Testing a bound from the variance for a particle on the 4-sphere

(a) A particle on the unit 4-sphere has H = −∇² + V with V = cos θ + 2 cos²θ + (1/4) cos³θ (ħ²/2m = 1), where θ is the angle from a pole. E₀ is its lowest energy. The ground state has no node, so work among functions of θ alone. Here ∇²ψ = ψ″ + 3ψ′ cot θ, with weight sin³θ. With c = cos θ ∈ [−1, 1], V = c³/4 + 2c² + c. The state ψ = 1 − c/4 has mean energy η and variance σ². Let C = η − σ. Prove or refute the claim E₀ ≥ C.
(b) As in (a), with V = cos θ + 2 cos²θ + 2 cos³θ (which becomes 2c³ + 2c² + c).
(c) As in (a), with V = cos θ + 2 cos²θ + 4 cos³θ (which becomes 4c³ + 2c² + c).

Bounds are rounded outwards (lower ones down, upper ones up), energy variances are rounded up, and in the proof C is rounded towards E₀. Gaps and percentages come from the rounded numbers as printed.

(a) For ψ = 1 − c/4, Hψ = −c⁴/16 − c³/4 + 7c²/4. Averaging over the normalized measure, ⟨cⁿ⁺²⟩/⟨cⁿ⟩ = (n + 1)/(n + 5) and odd moments vanish, so ⟨c²⟩ = 1/5, ⟨c⁴⟩ = 3/35, ⟨c⁶⟩ = 1/21 and ⟨c⁸⟩ = 1/33. Then
  ‖ψ‖² = ⟨c²/16 − c/2 + 1⟩ = 1/80 + 1 = 81/80
  (ψ, Hψ) = ⟨c⁵/64 − 11c³/16 + 7c²/4⟩ = 7/20
  ‖Hψ‖² = ⟨c⁸/256 + c⁷/32 − 5c⁶/32 − 7c⁵/8 + 49c⁴/16⟩ = 1/8448 − 5/672 + 21/80 = 75451/295680
so η = (7/20)/(81/80) = 28/81 and σ² = (75451/295680)/(81/80) − (28/81)² < 0.133. Exactly, σ² = 1071289/8083152, so C = 28/81 − √(1071289/8083152) < −0.018. Some point of the spectrum lies within σ of η, but it need not be the lowest.

For real W(θ), integrating ‖ψ′ + Wψ‖² by parts gives H = A†A + U, with A = d/dθ + W and U = V + div W − W², where div W = W′ + 3W cot θ. As A†A ≥ 0, E₀ ≥ inf U, and a number lies under U if the difference can be written with no negative term. With W = (bc + a) sin θ, U = b²c⁴ + (2ab + 1/4)c³ + (a² − b² + 5b + 2)c² + (−2ab + 4a + 1)c − a² − b, and inf U is largest near a = −0.226 and b = −0.341. For W = (−8c/25 − 11/50) sin θ,
  div W = −8c²/5 − 22c/25 + 8/25 and W² = −64c⁴/625 − 88c³/625 + 27c²/500 + 88c/625 + 121/2500
  U = 64c⁴/625 + 977c³/2500 + 173c²/500 − 13c/625 + 679/2500
  U − 1/4 = c²(c + 1)(64c/625 + 721/2500) + 36c²/625 + (27/1250 − 13c/625) ≥ 0
so E₀ ≥ 1/4 = 0.25. That exceeds C, so the claim is true here. From above, E₀ ≤ η.

So 0.250 ≤ E₀ ≤ 0.346, a gap of 21% of the zero-point energy (0.462). Numerically (uncertified) E₀ ≈ 0.3329. On the same scale the lower bound misses it by 18%, and the upper by 2.8%. C ≈ −0.0184 lies below the numerical E₀ by 76% of that scale. The next level in this sector is near 4.84, against η ≈ 0.346.

(b) For ψ = 1 − c/4, Hψ = −c⁴/2 + 3c³/2 + 7c²/4. Averaging over the normalized measure, ⟨cⁿ⁺²⟩/⟨cⁿ⟩ = (n + 1)/(n + 5) and odd moments vanish, so ⟨c²⟩ = 1/5, ⟨c⁴⟩ = 3/35, ⟨c⁶⟩ = 1/21 and ⟨c⁸⟩ = 1/33. Then
  ‖ψ‖² = ⟨c²/16 − c/2 + 1⟩ = 1/80 + 1 = 81/80
  (ψ, Hψ) = ⟨c⁵/8 − 7c⁴/8 + 17c³/16 + 7c²/4⟩ = −3/40 + 7/20 = 11/40
  ‖Hψ‖² = ⟨c⁸/4 − 3c⁷/2 + c⁶/2 + 21c⁵/4 + 49c⁴/16⟩ = 1/132 + 1/42 + 21/80 = 5431/18480
so η = (11/40)/(81/80) = 22/81 and σ² = (5431/18480)/(81/80) − (22/81)² < 0.217. Exactly, σ² = 109369/505197, so C = 22/81 − √(109369/505197) < −0.193.

With W = a sin θ, U = 2c³ + (a² + 2)c² + (4a + 1)c − a², and inf U is largest near a = −0.236. For W = −(1/4) sin θ,
  div W = −c and W² = 1/16 − c²/16
  U = 2c³ + 33c²/16 − 1/16
  U + 1/16 = 2c³ + 33c²/16 = c²(2c + 33/16) ≥ 0
so E₀ ≥ −1/16 > −0.063. That exceeds C, so the claim is true here. From above, E₀ ≤ η.

So −0.063 ≤ E₀ ≤ 0.272, a gap of 27% of the zero-point energy (1.24). Numerically (uncertified) E₀ ≈ 0.2448. On the same scale the lower bound misses it by 25%, and the upper by 2.2%. C ≈ −0.1937 lies below the numerical E₀ by 35% of that scale. The next level in this sector is near 4.78, against η ≈ 0.272.

(c) For ψ = 1 − c/4, Hψ = −c⁴ + 7c³/2 + 7c²/4. Averaging over the normalized measure, ⟨cⁿ⁺²⟩/⟨cⁿ⟩ = (n + 1)/(n + 5) and odd moments vanish, so ⟨c²⟩ = 1/5, ⟨c⁴⟩ = 3/35, ⟨c⁶⟩ = 1/21 and ⟨c⁸⟩ = 1/33. Then
  ‖ψ‖² = ⟨c²/16 − c/2 + 1⟩ = 1/80 + 1 = 81/80
  (ψ, Hψ) = ⟨c⁵/4 − 15c⁴/8 + 49c³/16 + 7c²/4⟩ = −9/56 + 7/20 = 53/280
  ‖Hψ‖² = ⟨c⁸ − 7c⁷ + 35c⁶/4 + 49c⁵/4 + 49c⁴/16⟩ = 1/33 + 5/12 + 21/80 = 1873/2640
so η = (53/280)/(81/80) = 106/567 and σ² = (1873/2640)/(81/80) − (106/567)² < 0.666. Exactly, σ² = 2354383/3536379, so C = 106/567 − √(2354383/3536379) < −0.628.

With W = a sin θ, U = 4c³ + (a² + 2)c² + (4a + 1)c − a², and inf U is largest near a = −0.614. For W = −(61/100) sin θ,
  div W = −61c/25 and W² = 3721/10000 − 3721c²/10000
  U = 4c³ + 23721c²/10000 − 36c/25 − 3721/10000
  U + 14/25 = (c + 1)[4(c − 1/5)² + (279/10000)(1 − c)] ≥ 0
so E₀ ≥ −14/25 = −0.56. That exceeds C, so the claim is true here. From above, E₀ ≤ η.

So −0.560 ≤ E₀ ≤ 0.187, a gap of 24% of the zero-point energy (3.09). Numerically (uncertified) E₀ ≈ 0.0855. On the same scale the lower bound misses it by 21%, and the upper by 3.3%. C ≈ −0.6290 lies below the numerical E₀ by 23% of that scale. The next level in this sector is near 4.64, against η ≈ 0.187.